Certified correlations of a spin-½ Heisenberg strip with five sites, one triangle and one hexagon per cell

Each cell n ∈ ℤ has spins aₙ, bₙ, cₙ, dₙ and fₙ of length ½ (ħ = 1), and

H = Σₙ [aₙ·bₙ + bₙ·cₙ + aₙ·cₙ + aₙ·dₙ + fₙ·cₙ₊₁ + cₙ·aₙ₊₁ + dₙ·fₙ].

Bound the mean of O = bₙ·dₙ, averaged over n, in every ground state, and then other correlations.

Bounds, including those on probabilities, are rounded outwards (lower ones down, upper ones up). Widths and probabilities come from the printed bounds.

The spectrum of O runs from −0.75 to 0.25. A matrix-product state of bond dimension χ = 48 has energy at most U = −2.2631 per cell. A ground state of H is a trial state for H + tΣₙO, so if that operator's energy is at least L(t), then t⟨O⟩ ≥ L(t) − U.

For t = 1, that operator is the sum of the translates of

K = a₂·b₂ + b₂·c₂ + a₂·c₂ + a₂·d₂ + f₁·c₂ + c₂·a₃ + 0.2 d₁·f₁ + 0.8 d₂·f₂ + b₂·d₂.

The cluster also holds c₁, which this operator leaves free but the sectors count. The lowest sectors of K begin at −2.4572 for total spin ½, −2.4572 for 3/2 and −2.324 for 5/2. So ⟨O⟩ ≥ (−2.458 + 2.2631)/1 ≥ −0.195.

Averaged over translations, any state's density matrix on the consecutive sites d₁, f₁, a₂, b₂, c₂, d₂, f₂, a₃, b₃, c₃, d₃ (written d₁…d₃) has equal marginals on its first and last six spins. Minimizing the energy over all such matrices, at round values of t picked with hindsight from the optimization below, gives:

t | L(t) | ⟨O⟩
−10 | −4.708 | ≤ 0.245
−5 | −3.476 | ≤ 0.243
−2 | −2.761 | ≤ 0.249
0.2 | −2.3320 | ≥ −0.345
0.5 | −2.312 | ≥ −0.098
1 | −2.406 | ≥ −0.143

With t optimized for each side, and shown rounded, the interval closes as follows. Each row rests on separate certificates, which are not printed. At infinite t, H drops out, which leaves a bound on O alone, such as an end of its spectrum. Widths are fractions of the operator's spectral range.

best cluster tried of each length, by L(0) | L(0) | best t (lower, upper) | ⟨O⟩ | width | time
c₁…d₂ | −2.632 | 0.819, −∞ | −0.552 to 0.25 | 80% | 0.05 s
b₁…d₂ | −2.590 | 1.13, −∞ | −0.492 to 0.25 | 74% | 0.1 s
c₁…a₃ | −2.433 | 0.91, −∞ | −0.165 to 0.25 | 42% | 0.2 s
b₁…a₃ | −2.431 | 0.8327, −20 | −0.142 to 0.25 | 39% | 0.6 s
d₁…d₃ | −2.358 | 0.655, −4.5 | −0.083 to 0.243 | 33% | 2 s

Without any U, d₁…d₃ allows −0.75 to 0.25; with U = −1.37499 (χ = 1), −0.739 to 0.25; with U = −1.885 (χ = 2), −0.508 to 0.25; with U = −2.19 (χ = 4), −0.184 to 0.25; with U = −2.233 (χ = 8), −0.127 to 0.248.

The same method bounds other means. The last two columns, from the density matrix that gives L(0) and from the trial state, are uncertified.

operator | spectral range | proved on d₁…d₃ | width | at L(0) | trial state
aₙ·bₙ | 1 | −0.545 to 0.020 | 57% | −0.313 | −0.351
aₙ·cₙ | 1 | −0.314 to 0.210 | 52% | −0.00004 | 0.049
aₙ·dₙ | 1 | −0.616 to −0.158 | 46% | −0.408 | −0.383
cₙ·aₙ₊₁ | 1 | −0.573 to −0.154 | 42% | −0.382 | −0.346
dₙ·fₙ | 1 | −0.707 to −0.290 | 42% | −0.543 | −0.498
cₙ·dₙ | 1 | −0.242 to 0.175 | 42% | −0.009 | −0.037
bₙ·dₙ | 1 | −0.083 to 0.243 | 33% | 0.141 | 0.151
cₙ·fₙ | 1 | −0.238 to 0.190 | 43% | 0.012 | 0.042
bₙ·fₙ | 1 | −0.375 to 0.091 | 47% | −0.159 | −0.156

These averages over n have consequences. The spins dₙ and fₙ are entangled for at least some n, as −0.29 < −0.25, the limit for separable states, and form a singlet with mean probability 54.0 to 95.7%. The signs of ⟨aₙ·bₙ⟩, ⟨aₙ·cₙ⟩, ⟨cₙ·dₙ⟩, ⟨bₙ·dₙ⟩, ⟨cₙ·fₙ⟩ and ⟨bₙ·fₙ⟩ stay open.